Two proposed lower bounds for masses 9, 1 and 1 and charges −1, −1/2 and 12

In the 3D continuum (ħ = 1), three particles with masses 9, 1 and 1 and charges −1, −1/2 and 12 have
H = p₁²/18 + p₂²/2 + p₃²/2 + 1/(2r₁₂) − 12/r₁₃ − 6/r₂₃.
E is the bottom of the spectrum at zero total momentum, with no exchange symmetry imposed.
Test these claims.
(a) Give each attracted particle half of p₃²/2, for reduced masses 18/11 and 2/3, and drop the repulsion: E ≥ −(18/11)·12²/2 − (2/3)·6²/2.
(b) With reduced masses the bare state is exp(−10.8r₁₃ − 3r₂₃), where ⟨r₁₂⟩ ≤ 0.5241. Bazley's projection gives E ≥ −73.8 + min((1/2)/0.5241, 27/4).

Final and intermediate bounds are rounded outwards (lower ones down, upper ones up), with their coefficients rounded in the safe direction and the masses around a fixed centre up. Gaps come from the printed bounds.

1. A trial state. Any state's mean energy bounds E from above. Put r₁₂ = x + y, r₁₃ = x + z, r₂₃ = y + z, with volume r₁₂r₁₃r₂₃ dx dy dz. For the weight exp(−αx − βy − γz), let Π = αβγ. In units of 1/Π³, the overlap (the integral of 1) is 2(α + β + γ)(αβ + αγ + βγ) − 4Π, and the integral of 1/r₁₂ is 2α²β² + (α + β + γ)Π. By parts, ψ = e^(−F) has ⟨p²⟩ = ⟨∇²F⟩/2. Take ψ = exp(−r₁₂ − 4r₁₃ − r₂₃/2).
ψ² has (α, β, γ) = (10, 3, 9), Π = 270 and overlap 2·22·147 − 4·270 = 5388. 1/r₁₂ gives 2·30² + 5940 = 7740, 1/r₁₃ gives 2·90² + 5940 = 22140 and 1/r₂₃ gives 2·27² + 5940 = 7398.
Then p₁² gives 7740 + 4·22140 = 96300, p₂² gives 7740 + (1/2)·7398 = 11439 and p₃² gives 4·22140 + (1/2)·7398 = 92259. The kinetic energy is (1/18)·96300 + (1/2)·11439 + (1/2)·92259 = 57199 and the net attraction is −(1/2)·7740 + 12·22140 + 6·7398 = 306198.
Multiplying the exponents by λ gives ⟨H⟩ ≤ 10.6160λ² − 56.8296λ. At λ ≈ 2.677, E ≤ −56.8296²/(4·10.6160) ≤ −76.055.

2. A bound that holds. Since p₃² = (p₁ + p₂)² = 3p₁²/8 − 0.6p₂² + 1.6((5/8)p₁ + p₂)², the kinetic energy is at least that of masses 2.06 and 5/2 around a fixed centre. Without 1/(2r₁₂) the ground state is exp(−24.72r₁₃ − 15r₂₃), at −148.32 − 45 = −193.32, and the next level is 135/4 higher. The bare ground state has ⟨r₁₂⟩ = 3/49.44 + 3/30 − (3·24.72² + 7·24.72·15 + 3·15²)/(2·39.72³) ≤ 0.1200, so by Cauchy–Schwarz 1/(2r₁₂) is at least (1/2)/0.1200 times its projector. That lifts this one state and leaves the next level where it is.
E ≥ −193.32 + min((1/2)/0.1200, 135/4) = −28373/150 ≥ −189.154.

3. The claims.
(a) comes to −129.819 (rounded down), and is sound. The two atoms don't commute, but a sum of operators is at least the sum of their minima.
(b) comes to −72.846 (rounded down), and is false: the trial state lies at least 3.209 below it. That state isn't an eigenfunction without repulsion. The term p₁·p₂ takes both signs, and a correlated state can make it negative.

Result: −129.819 ≤ E ≤ −76.055. Relative to the trial state's total binding, 76.055, the gaps are 149% (Bazley) and 70.7% (claim (a)).